A two-dimensional donor in a magnetic field, with a flux line: moment bounds

In effective atomic units H = ½(p + A)² − 1/r in the continuum plane, with A_φ = 2r + (1/3)/r and no spin. Enclose E, the lowest level that goes as e^(imφ) with m = −2 and vanishes at the origin.

Bounds are rounded outwards (lower ones down, upper ones up). Gaps and percentages come from the printed numbers.

The radial potential is (25/18)/r² − 1/r − 10/3 + 2r². Without the charge, the lowest radial function is g = r^(5/3) exp(−r²), at 2. Write E = 2 − b. Then b > 0, and dropping the r² term gives b ≤ 2758/507.

The true radial function ψ is positive, so μⱼ = ∫rʲgψ dr are moments of a positive measure. Testing the equation against rʲg gives (b + 2j)μⱼ₊₁ = μⱼ + ½j(j + 10/3)μⱼ₋₁. From μ₀ = 1,
  μ₁ = 1/b
  μ₂ = (μ₁ + (13/6)μ₀)/(b + 2) = (6 + 13b)/[6b(2 + b)]
  μ₃ = (μ₂ + (16/3)μ₁)/(b + 4) = (70 + 45b)/[6b(2 + b)(4 + b)]
  μ₄ = (μ₃ + (19/2)μ₂)/(b + 6) = (596 + 1192b + 247b²)/[12b(2 + b)(4 + b)(6 + b)]
  μ₅ = (μ₄ + (44/3)μ₃)/(b + 8) = (38748 + 33496b + 4701b²)/[36b(2 + b)(4 + b)(6 + b)(8 + b)]
  μ₆ = (μ₅ + (125/6)μ₄)/(b + 10) = (673496 + 1333492b + 405402b² + 30875b³)/[72b(2 + b)(4 + b)(6 + b)(8 + b)(10 + b)]

So every Hankel determinant of the moments is positive. Each is cleared of positive factors here, and solved within the interval left so far.
  μ₀μ₂ − μ₁²: −12 + 13b² > 0, so b ≥ 0.96076.
  μ₁μ₃ − μ₂²: 696 + 300b − 562b² − 169b³ > 0, so b ≤ 1.1741.
  3×3, from μ₀ to μ₄: 12384 − 18000b − 54336b² − 1032b³ + 37286b⁴ + 16339b⁵ + 1859b⁶ > 0, so b ≥ 1.0428.
  3×3, from μ₁ to μ₅: 34576704 + 59782464b + 11108112b² − 38936112b³ − 35976916b⁴ − 12954644b⁵ − 2060713b⁶ − 119145b⁷ > 0, so b ≤ 1.0543.
  4×4, from μ₀ to μ₆: 229912445952 + 691016610816b + 312750671616b² − 938750985216b³ − 1183490457984b⁴ − 194808928896b⁵ + 473556910240b⁶ + 397625766656b⁷ + 151160975684b⁸ + 32585674292b⁹ + 4081656047b¹⁰ + 276374852b¹¹ + 7805941b¹² > 0, so b ≥ 1.0486.

To illustrate, take b a little off the final result. At b = 1.04, μ₁ to μ₄ are 0.961538, 1.02901, 1.22167 and 1.56212, and the matrix from μ₀ has pivots 1.00, 0.104 and −0.013. At b = 1.06, μ₁ to μ₅ are 0.943396, 1.01636, 1.19522, 1.53692 and 2.10450, and the matrix from μ₁ has pivots 0.943, 0.100 and −0.030. So both are excluded.

Exact root isolation continues this, with abs(b) taken at the last upper bound:
last moment | degree in b | b ≥ | b ≤ | gap/abs(b) | seconds
μ₂ | 2 | 0.9 | 5.5 | 4.4 | <0.001
μ₃ | 3 | 0.96 | 1.18 | 0.21 | 0.001
μ₄ | 6 | 1.04 | 1.18 | 0.13 | 0.002
μ₅ | 7 | 1.042 | 1.055 | 0.012 | 0.003
μ₆ | 12 | 1.0486 | 1.0543 | 0.0054 | 0.005
μ₇ | 14 | 1.04863 | 1.04936 | 7.0e-4 | 0.008
μ₈ | 20 | 1.04903 | 1.04936 | 3.1e-4 | 0.02
μ₉ | 22 | 1.049032 | 1.049081 | 4.7e-5 | 0.02
μ₁₀ | 30 | 1.049060 | 1.049081 | 2.0e-5 | 0.03
μ₁₁ | 33 | 1.0490609 | 1.0490643 | 3.2e-6 | 0.04
μ₁₂ | 42 | 1.0490629 | 1.0490643 | 1.3e-6 | 0.1
μ₁₃ | 45 | 1.04906293 | 1.04906318 | 2.4e-7 | 0.1
So 0.95093682 ≤ E ≤ 0.95093707. First-order theory gives b ≈ √2·Γ(13/6)/Γ(8/3) ≈ 1.0173, which understates the binding by 3.0%.